Lehmann's bounds on two ¹Σ⁺ levels of two electrons on charges 3/2 and 5/4 at R = 3 bohr

Two electrons move in the continuum around fixed point charges: X(1) and X(2) are a distance R apart, where R = 3. In atomic units Ĥ = h₁ + h₂ + 1/r₁₂, with h = −∇²/2 − (3/2)/r_X(1) − (5/4)/r_X(2). Energies omit the Coulomb energy among the centres, (15/8)/3 = 0.625. The point group is C∞v, of whose rotations about the z axis only multiples of 45° are used to sort the states. In the sector ¹Σ⁺ (totally symmetric), the levels are E₀ ≤ E₁ ≤ …, with each multiplet counted once. Enclose the lowest few together.

Energy bounds are rounded outwards (lower ones and ρ down, upper ones up), and certified gaps are rounded up. The height above E₀ and its percentage come from the printed bounds.

The states of h below −0.19 are counted by the eigenvalues above 1 of its Birman–Schwinger kernel. Expanding that in 1300 Sturmians, with a bound on the rest, shows that eigenvalue number 30 is at most 0.968, so there are only 29: 9×σ + 6×π + 3×δ + φ. Gaussian orbitals |i⟩ approximate those, and 3×σ + 2×π more allow for correlation. Bounds on their residuals prove h ≥ Σ eᵢ|i⟩⟨i| − 0.19(1 − P), where P projects on all 36. These are the main ones used below, with their radius about the centre of charge, their mean inverse distance from each kind of centre (which shows where they sit) and their e:

orbital | √⟨r²⟩ | ⟨1/r_X(1)⟩ | ⟨1/r_X(2)⟩ | e
1σ | 1.69 | 1.40 | 0.41 | −1.5625
2σ | 2.02 | 0.48 | 1.21 | −1.2507
3σ | 4.07 | 0.39 | 0.26 | −0.5480
4σ | 3.0 | 0.46 | 0.47 | −0.5459
5σ | 4.8 | 0.26 | 0.35 | −0.4558
6σ | 7.7 | 0.20 | 0.16 | −0.2858

Without repulsion a configuration has its bare energy, the sum of its e. A state with an electron outside P is only known to lie above −1.5625 − 0.19 = −1.7525, a ceiling on every bound from these orbitals. Bazley's projection restores part of the repulsion: by Cauchy–Schwarz, 1/r₁₂ is at least the operator that is (Q r₁₂ Q)⁻¹ on a set Q of configurations and 0 elsewhere, so that replacement lowers every level.

Alone in Q, a configuration is lifted by 1/⟨r₁₂⟩, which is less than its true ⟨1/r₁₂⟩, while the others stay at their bare energies. The lowest few are:

sector | configuration | bare | ⟨r₁₂⟩ | bare + 1/⟨r₁₂⟩ | ⟨1/r₁₂⟩
¹Σ⁺ | (1σ)² | −1.5625 − 1.5625 = −3.1250 | 1.644 | −2.52 | 0.858
¹Σ⁺ | 1σ 2σ | −1.5625 − 1.2507 = −2.8132 | 2.631 | −2.43 | 0.533
¹Σ⁺ | (2σ)² | −1.2507 − 1.2507 = −2.5014 | 1.974 | −1.99 | 0.740
¹Σ⁺ | 1σ 3σ | −1.5625 − 0.5480 = −2.1105 | 3.725 | −1.84 | 0.371
¹Σ⁺ | 1σ 4σ | −1.5625 − 0.5459 = −2.1084 | 3.088 | −1.78 | 0.464
¹Σ⁺ | 1σ 5σ | −1.5625 − 0.4558 = −2.0183 | 4.989 | −1.82 | 0.260
¹Σ⁺ | 1σ 6σ | −1.5625 − 0.2858 = −1.8483 | 7.095 | −1.71 | 0.194

That projection supplies a ρ ≤ Eₙ. Take the lowest n Ritz functions ψ of K correlated Gaussians, with upper bounds λ and residuals r = (Ĥ − λ)ψ. If their matrix of (Ĥ − x)(Ĥ − ρ) has k negative eigenvalues, then at least k levels lie between x and ρ, so Eₙ₋ₖ > x. That is Lehmann's bound. Even with half its kinetic energy, h is certified to stay above −2.9. So with T the electrons' kinetic energy and any s > 0, Ĥ + c ≥ (T + s)/2 for c = 5.8 + s/2. Dividing the product by Ĥ + c gives a weighted bound, in which (ρ + c)μ takes the place of ‖r‖² when x is near λ, for a certified μ ≥ 2⟨r|(T + s)⁻¹|r⟩. For comparison, "one by one" estimates the gap from applying that to single functions from the top down, each taking as its ρ the better of the result for the level above and Bazley's bound on it.

¹Σ⁺ has 12·13/2 (σ⊗σ) + 8·9/2 (π⊗π) + 3·4/2 (δ⊗δ) + 1·2/2 (φ⊗φ) = 121 configurations. With Q made from the lowest orbitals:

orbitals | size of Q | E₀ ≥ | E₁ ≥ | E₂ ≥
1 | 1 | −2.8132 | −2.5167 | −2.5014
2 | 3 | −2.5719 | −2.3125 | −2.1105
4 | 4 | −2.5702 | −2.3122 | −2.1105
5 | 7 | −2.5640 | −2.3093 | −2.1084
7 | 16 | −2.5624 | −2.2966 | −1.9258
13 | 22 | −2.5616 | −2.2950 | −1.9237
18 | 47 | −2.5598 | −2.2921 | −1.9216
29 | 73 | −2.5594 | −2.2900 | −1.9192
31 | 94 | −2.5513 | −2.2778 | −1.9123
36 | 121 | −2.5470 | −2.2561 | −1.8950

Take n = 2, ρ = −1.895, s = 2 and c = 6.8. In brackets is each Ritz value's gap to its weighted lower bound, with both rounded outwards:

K | λ₀ | λ₁ | seconds
8 | −2.511 (0.408) | −2.183 (0.667) | 0.4
16 | −2.530 (0.101) | −2.205 (0.225) | 0.9
32 | −2.535 (0.020) | −2.211 (0.040) | 1.7
64 | −2.5361 (0.0020) | −2.2128 (0.0055) | 3.2
128 | −2.53628 (0.00018) | −2.21301 (0.00045) | 9.2
256 | −2.536291 (0.000019) | −2.213023 (0.000044) | 36

At K = 256, the certified gaps compare with the estimates from the matrix's diagonal alone:

level | ‖r‖²/(ρ − λ) | unweighted gap | μ(ρ + c)/(ρ − λ) | weighted gap | one by one
E₀ | 0.0361/0.641291 ≈ 0.056 | 0.058 | 2.41×10⁻⁶·4.905/0.641291 ≈ 1.8×10⁻⁵ | 0.000019 | 3.4×10⁻⁵
E₁ | 0.0320/0.318023 ≈ 0.10 | 0.10 | 2.76×10⁻⁶·4.905/0.318023 ≈ 4.3×10⁻⁵ | 0.000044 | 4.3×10⁻⁵

level | leading configurations (uncertified) | best enclosure | height above E₀
E₀ | (1σ)² 48%, 1σ 2σ 46% | [−2.536310, −2.536291] | —
E₁ | 1σ 2σ 43%, (1σ)² 42% | [−2.213067, −2.213023] | [0.323224, 0.323287] (±0.0097%)